Two qubits, and two modes with rotating-wave coupling

With Pauli matrices X, Y, Z and untruncated oscillators a and b, in units of a's quantum,
H = 0.25(Z₁ + Z₂) + a†a + b†b + [(0.6(X₁ − X₂) − 0.6i(Y₁ − Y₂))a† + h.c.] + [(0.6X₁ − 0.6iY₁ + 0.3X₂ − 0.3iY₂)b† + h.c.].
Bound the ground energy E from below, by sums of squares and by constraints on the ground state's moments.

Bounds are rounded outwards (lower ones down, upper ones up). Gaps and percentages come from the printed numbers.

H is real and commutes with Z₁Z₂(−1)^(a†a + b†b). A Ritz state with up to 2 quanta gives E ≤ −2.17885802, which is S ≈ 1.68 below the uncoupled level at −0.500. Dropping the squares A†A with A = 0.6(X₁ − X₂) − 0.6i(Y₁ − Y₂) + a and A†A with A = 0.6X₁ − 0.6iY₁ + 0.3X₂ − 0.3iY₂ + b leaves −2.34 − 1.19Z₁ − 0.65Z₂ + 0.36(X₁X₂ + Y₁Y₂), so E ≥ −4.1800, a gap of 1.2 S.

Any other squares A†A may be dropped too, if what remains acts on the qubits alone. Letting A combine a, a†, b, b† and qubit operators of the same symmetry gives −2.8775, closing 65% of that gap. Further terms in A, the best pair first, with the runners-up in brackets:
Z₁a and Z₁a†: −2.5118, 83% closed (in their place, the pair with Z₁b would reach about −2.5514 and that with Z₂a −2.6420).
Z₂a and Z₂a†: −2.3340, 92% closed (in their place, the pair with Z₁Z₂a would reach about −2.3439 and that with Z₁b −2.4008).
Z₁b and Z₁b†: −2.2020, 99% closed (in their place, the pair with Z₁Z₂a would reach about −2.2827 and that with Z₂b −2.3109).
Z₂b and Z₂b†: −2.1860, 99.6% closed (in their place, the pair with Z₁Z₂a would reach about −2.1952 and that with iX₁Y₂b −2.1990).

Pruned and rounded, such a certificate is H = R + Σ Qᵢⱼvᵢ†vⱼ, with Q positive semidefinite and given by its lower triangle:
v = (X₁, iY₁, X₂, iY₂, a, a†, b, b†, Z₁a, Z₁a†),
Q = [0.575; −0.039, 0.575; 0, 0.057, 0.58; 0.057, 0, −0.125, 0.58; 0.238, −0.238, −0.447, 0.447, 0.701; 0.099, 0.099, −0.153, −0.153, 0, 0.157; 0.411, −0.411, 0.279, −0.279, −0.069, 0, 0.866; 0.189, 0.189, 0.021, 0.021, 0, 0.069, 0, 0.134; −0.098, 0.098, 0.017, −0.017, −0.086, 0, −0.116, 0, 0.035; 0.165, 0.165, −0.017, −0.017, 0, 0.086, 0, 0.116, 0, 0.107].
Expanding reproduces H's terms with oscillators, for example:
X₁a: 0.238 + 0.099 + 0.098 + 0.165 = 0.6
iY₁a: 0.098 + 0.165 + 0.238 + 0.099 = 0.6
X₂a: −0.447 − 0.153 = −0.6
iY₂a: −0.447 − 0.153 = −0.6
X₁b: 0.411 + 0.189 = 0.6
iY₁b: 0.411 + 0.189 = 0.6
X₂b: 0.279 + 0.021 = 0.3
iY₂b: 0.279 + 0.021 = 0.3
a†a: 0.701 + 0.157 + 0.035 + 0.107 = 1
b†b: 0.866 + 0.134 = 1
What remains is R = −2.708, so E ≥ −2.708. This short version closes 74% of the first gap.

Allowing every A that is linear in the oscillators is the same as minimizing ⟨H⟩ over moments of degree 2 with all ⟨A†A⟩ ≥ 0, and gives −2.17885803. An eigenstate also has ⟨[H, O]⟩ = 0.
A ground state has ⟨O†[H, O]⟩ ≥ 0 as well, since O cannot lower its energy. The cases that limit the fourth moments are
O = a²: ⟨1.2(X₁a†²a − X₂a†²a) − 1.2i(Y₁a†²a − Y₂a†²a) + 2a†²a²⟩ ≤ 0.
O = ab: ⟨0.6(X₁a†b†a + X₁a†b†b − X₂a†b†b) − 0.6i(Y₁a†b†a + Y₁a†b†b − Y₂a†b†b) + 0.3X₂a†b†a − 0.3iY₂a†b†a + 2a†b†ab⟩ ≤ 0.
O = b²: ⟨1.2X₁b†²b − 1.2iY₁b†²b + 0.6X₂b†²b − 0.6iY₂b†²b + 2b†²b²⟩ ≤ 0.

With O running over the products whose commutator fits the degree, and ⟨Oᵢ†[H, Oⱼ]⟩ a positive matrix, these constraints leave the bound at −2.17885803, a gap of 6.0e-9 S, both at degree 2 (65 moments, 40 ms) and at degree 4 (291 moments, 0.8 s). The solver's residuals are bounded with the ground state's ‖aᵏψ‖ ≤ 2.4ᵏ and ‖bᵏψ‖ ≤ 1.8ᵏ, which follow from taking those powers for O. Maximizing ⟨H⟩ under all the constraints gives E ≤ −2.07 with no trial state.

With ⟨H⟩ held below the Ritz bound, the squares and commutators of degree 4, with the limits on fourth moments, enclose these moments of the equal mixture of ground states:
moment | optimum with squares of degree 2 (uncertified) | proved
⟨Z₁⟩ | 0.102 | [0.1020, 0.1021]
⟨Z₂⟩ | 0.102 | [0.1024, 0.1025]
⟨X₁a⟩ | −0.479 | [−0.4793, −0.4791]
⟨iY₁a⟩ | −0.479 | [−0.4793, −0.4791]
⟨X₂a⟩ | 0.541 | [0.5405, 0.5407]
⟨iY₂a⟩ | 0.541 | [0.5405, 0.5407]
⟨X₁b⟩ | −0.259 | [−0.2586, −0.2585]
⟨iY₁b⟩ | −0.259 | [−0.2586, −0.2585]
⟨X₂b⟩ | −0.050 | [−0.0498, −0.0496]